Counting the levels of FB¹³⁺ under −2.88 at R = 5

An electron in ℝ³ has H = −½Δ − 9/r_A − 5/r_B in atomic units, with A and B fixed 5 apart. How many states, not counting spin, lie below E = −2.88?

Intervals for energies are rounded outwards (lower ends down, upper ends up). The percentage comes from the printed numbers.

The united atom, of charge 14, has n < 35/6 there, or 1 + 4 + 9 + 16 + 25 = 55 states. The classical phase space holds 43.5. None of this is a proof.

With ξ = (r_A+r_B)/5, η = (r_B−r_A)/5 and axial angular momentum ±m, 2r_Ar_B(H + 2.88) splits into
X = −∂(ξ²−1)∂ + m²/(ξ²−1) + 36(ξ²−1) − 70ξ and Y = −∂(1−η²)∂ + m²/(1−η²) + 36(1−η²) − 20η.
Its positive prefactor keeps the number of negative directions, so each pair of eigenvalues with αᵢ + βⱼ < 0 is one level under −2.88, whose united-atom name has l = j+m and n = i+l+1. On Laguerre and Legendre series X and Y are diagonal plus squares. Dropping all squares gives αᵢ ≥ 12(2i+m+1) − m²/4 − 3535/36 and βⱼ ≥ l(l+1) − 20. Keeping the squares among the first N and L coefficients raises these floors, and setting the other coefficients to zero gives ceilings. That brackets the number of levels at each m:
N | L | m=0 | m=1 | m=2 | m=3 | m≥4 | states | time
0 | 0 | 0–36 | 0–26 | 0–18 | 0–12 | 0–9 | 0–166 | 1 ms
2 | 3 | 6–32 | 4–22 | 4–12 | 1–6 | 0–1 | 24–114 | 7 ms
3 | 5 | 12–26 | 9–15 | 4–7 | 1–2 | 0 | 40–74 | 8 ms
4 | 7 | 14–18 | 9–10 | 4–5 | 1 | 0 | 42–50 | 10 ms
5 | 9 | 15 | 9 | 4 | 1 | 0 | 43 | 10 ms

Here are the eigenvalues, each certified to a unit in its last place, and the last β with which each α has a negative sum. All of them grow with m, so the first empty m ends the list.
m = 0: α = −64.3, −47.9, −26.3, −0.8, 27.8, …; β = −7.4, 16.0, 28.9, 34.1, 42.2, 50.5, 61.8, 75.4, …. −64.3 pairs up to 61.8 (1sσ to 7iσ); −47.9 pairs up to 42.2 (2sσ to 6gσ); −26.3 pairs up to 16.0 (3sσ, 4pσ); −0.8 pairs up to −7.4 (4sσ).
m = 1: α = −57.6, −38.2, −14.5, 12.6, …; β = 5.4, 26.5, 36.9, 41.9, 51.0, 62.1, …. −57.6 pairs up to 51.0 (2pπ to 6hπ); −38.2 pairs up to 36.9 (3pπ to 5fπ); −14.5 pairs up to 5.4 (4pπ).
m = 2: α = −50.5, −28.5, −2.8, …; β = 18.1, 36.7, 44.8, 52.1, …. −50.5 pairs up to 44.8 (3dδ to 5gδ); −28.5 pairs up to 18.1 (4dδ).
m = 3: α = −42.9, −18.7, …; β = 31.0, 46.8, …. −42.9 pairs up to 31.0 (4fφ).
m = 4: α = −35.0, …; β = 44.1, …. No sum is negative.
That makes exactly 15 + 2×(9 + 4 + 1) = 43 states.

Compared with the united atom, 6hπ, 6hσ, 6gσ and 7iσ have sunk below −2.88 while 5sσ, 5pσ, 5pπ, 5dσ, 5dπ, 5dδ, 5fδ, 5fφ, 5gφ and 5gγ have risen above −2.88. The last level in is 5fπ, in [−2.949, −2.948], and the first out is 6hδ, in [−2.791, −2.790]. Phase space was 1.2% too high.

At R = 2.5, X's last terms become 9(ξ²−1) − 35ξ, and Y's 9(1−η²) − 10η.
m = 0: α = −38.5, −30.9, −20.5, −6.7, 9.8, …; β = −3.4, 8.0, 12.6, 17.5, 25.1, 34.9, 46.8, …. −38.5 pairs up to 34.9 (1sσ to 6hσ); −30.9 pairs up to 25.1 (2sσ to 6gσ); −20.5 pairs up to 17.5 (3sσ to 6fσ); −6.7 pairs up to −3.4 (4sσ).
m = 1: α = −37.4, −27.2, −14.5, 0.8, …; β = 3.4, 12.5, 17.8, 25.3, 35.0, 46.9, …. −37.4 pairs up to 35.0 (2pπ to 6hπ); −27.2 pairs up to 25.3 (3pπ to 6gπ); −14.5 pairs up to 12.5 (4pπ, 5dπ).
m = 2: α = −35.58, −23.23, −8.80, …; β = 10.41, 18.40, 25.77, 35.39, 47.16, …. −35.58 pairs up to 35.39 (3dδ to 6hδ); −23.23 pairs up to 18.40 (4dδ, 5fδ).
m = 3: α = −33.3, −19.2, −3.1, …; β = 18.1, 26.5, 36.0, …. −33.3 pairs up to 26.5 (4fφ, 5gφ); −19.2 pairs up to 18.1 (5fφ).
m = 4: α = −30.6, −14.9, …; β = 27.0, 36.7, …. −30.6 pairs up to 27.0 (5gγ).
m = 5: α = −27.7, …; β = 37.5, …. No sum is negative.
That makes exactly 16 + 2×(11 + 6 + 3 + 1) = 58 states. From R = 5, the list gains 5gγ, 5gφ, 5fφ, 5fδ, 5dπ, 5dσ, 6hδ, 6gπ and 6fσ but loses 7iσ.

At R = 10, X's last terms become 144(ξ²−1) − 140ξ, and Y's 144(1−η²) − 40η.
m = 0: α = −121.4, −81.2, −36.3, 12.6, 65.2, …; β = −15.3, 32.0, 61.2, 74.9, 100.6, 112.5, 133.3, …. −121.4 pairs up to 112.5 (1sσ to 6hσ); −81.2 pairs up to 74.9 (2sσ to 5fσ); −36.3 pairs up to 32.0 (3sσ, 4pσ); 12.6 pairs up to −15.3 (4sσ).
m = 1: α = −102.5, −59.9, −12.8, 38.0, …; β = 9.3, 54.6, 82.1, 95.0, 118.7, …. −102.5 pairs up to 95.0 (2pπ to 5gπ); −59.9 pairs up to 54.6 (3pπ, 4dπ); −12.8 pairs up to 9.3 (4pπ).
m = 2: α = −83.4, −38.4, 10.6, …; β = 34.1, 77.1, 102.9, …. −83.4 pairs up to 77.1 (3dδ, 4fδ); −38.4 pairs up to 34.1 (4dδ).
m = 3: α = −64.1, −16.9, …; β = 58.8, 99.5, …. −64.1 pairs up to 58.8 (4fφ).
m = 4: α = −44.6, …; β = 83.6, …. No sum is negative.
That makes exactly 13 + 2×(7 + 3 + 1) = 35 states. From R = 5, the list loses 5gδ, 5fπ, 6hπ, 6gσ and 7iσ.